Bounds on the addition energy of a triakis tetrahedron in the Hubbard model

The eight sites have one orbital each, and the 18 bonds are 1–2–3–4, 1–3, 1–4, 1–5, 1–6, 1–7, 2–4, 2–5, 2–6, 2–8, 3–5, 3–7, 3–8, 4–6, 4–7 and 4–8. The Hamiltonian is H = −t Σ hᵢⱼ + U Σ nᵢ↑nᵢ↓, where hᵢⱼ = Σσ (c†ᵢσ cⱼσ + h.c.) hops along a bond. Here t = 1 and U = 12, so energies are in units of t.

E(N) is the lowest energy of this finite lattice model with N electrons and any spin. We bound Δ = E(10) + E(8) − 2E(9).

Bounds are rounded outwards (lower ones down, upper ones up). Differences and percentages come from the printed numbers.

The one-electron levels are −4.854, −0.618 (three times), 1.618 (three times) and 1.854, so nine free electrons leave an open shell, with one in the three orbitals at 1.618.

energy | N = 8 | N = 9 | N = 10 | second difference
free electrons | −13.416 | −11.798 | −10.180 | 0.000
least interaction energy | 0 | 12 | 24 | 0
best determinant found (upper bounds) | −2.025 | 7.116 | 18.326 | 2.069
Lanczos vector (upper bounds) | −2.613 | 6.715 | 17.550 | 1.507

The Lanczos vectors have spins 0, 1/2 and 0. To prove Δ > 0, lower bounds on E(8) and E(10) must add up to more than 2×(6.715) = 13.430. For each N we minimize ⟨H⟩ over moments for which ⟨A†B⟩ is a positive semidefinite matrix and ⟨A†(Σnᵢ − N)⟩ = 0, averaging over the 24 permutations of the sites that preserve H, and verify the dual solution in interval arithmetic. For N = 9 every multiplet has a member with total Sᶻ = ½, so that is fixed too. At odd N, operators that lead to an impossible sector are set to annihilate the state. Rung 0 draws A and B from 1, cᵢσ, nᵢ, nᵢ↑nᵢ↓, cᵢ↑cᵢ↓ and the spins Sᵢ, and each later rung adds a family, all together with adjoints, spin-rotated images and i ↔ j.

rung | added | most moments | seconds | E(8) ≥ | E(9) ≥ | E(10) ≥ | Δ ≥ | Δ ≤
0 | – | 52 | 0.1 | −13.115 | 0.215 | 13.819 | −12.726 | 14.507
1 | nᵢ↓cᵢ↑ on the 8 sites | 72 | 0.1 | −4.559 | 4.811 | 15.675 | −2.314 | 5.315
2 | Sᶻᵢcⱼ↑ + S⁻ᵢcⱼ↓ on the 18 bonds | 185 | 0.3 | −2.971 | 5.940 | 16.598 | 0.197 | 3.057
3 | Sᶻᵢcₖ↑ + S⁻ᵢcₖ↓ on the 10 pairs i, k two bonds apart | 296 | 0.6 | −2.797 | 5.995 | 16.822 | 0.595 | 2.947
4 | Sᶻᵢ(nⱼ↓ − ½)cⱼ↑ + S⁻ᵢ(nⱼ↑ − ½)cⱼ↓ on the 18 bonds | 498 | 2.2 | −2.707 | 6.253 | 17.048 | 0.911 | 2.431
5 | nᵢcⱼ↑ on the 18 bonds | 761 | 7.2 | −2.701 | 6.318 | 17.152 | 1.021 | 2.301
6 | S⁺ᵢcⱼ↓ on the 18 bonds | 1013 | 14 | −2.701 | 6.332 | 17.155 | 1.024 | 2.273
7 | c†ᵢσ cⱼσ′ and cᵢσ cⱼσ′ on the 18 bonds | 1079 | 22 | −2.696 | 6.352 | 17.177 | 1.051 | 2.233

Rung 2 is the first to prove Δ > 0. By the last, nine electrons are favoured over both 8 and 10 for every chemical potential between 6.715 + 2.696 = 9.411 and 17.177 − 6.715 = 10.462. The last brackets on the three energies are 0.083, 0.363 and 0.373 wide, which makes that on Δ 1.182 wide, or 78% of the trial states' |Δ|.

Rung 7 gives these bounds when it is told less about the sector.

rung 7 with | E(8) ≥ | E(9) ≥ | E(10) ≥ | Δ ≥ | Δ ≤
no condition on Sᶻ | −2.696 | 6.306 | 17.177 | 1.051 | 2.325
only ⟨Σnᵢ⟩ = N | −2.696 | 6.304 | 17.174 | 1.048 | 2.329

These are some of the last rung's uncertified moments, with the symmetry-averaged trial states' in brackets.

moment | N = 8 | N = 9 | N = 10
⟨n₁⟩ | 1.008 (1.009) | 1.149 (1.157) | 1.255 (1.282)
⟨n₅⟩ | 0.992 (0.991) | 1.101 (1.093) | 1.245 (1.218)
Σ⟨nᵢ↑nᵢ↓⟩ | 0.219 (0.204) | 1.110 (1.099) | 2.055 (2.042)

Around other electron numbers, rung 7 gives:

N | E(N) ≥ | E(N) ≤ | Δ ≥ | trial Δ | Δ ≤
5 | −9.097 | −8.995 | – | – | –
6 | −7.854 | −7.620 | 0.483 | 0.973 | 1.441
7 | −5.660 | −5.272 | −0.006 | 0.311 | 1.087
8 | −2.696 | −2.613 | 5.918 | 6.669 | 6.835
9 | 6.352 | 6.715 | 1.051 | 1.507 | 2.233
10 | 17.177 | 17.550 | 0.138 | 0.687 | 1.433
11 | 28.886 | 29.072 | 0.324 | 0.698 | 1.070
12 | 41.291 | 41.292 | 1.210 | 1.398 | 1.400
13 | 54.908 | 54.910 | – | – | –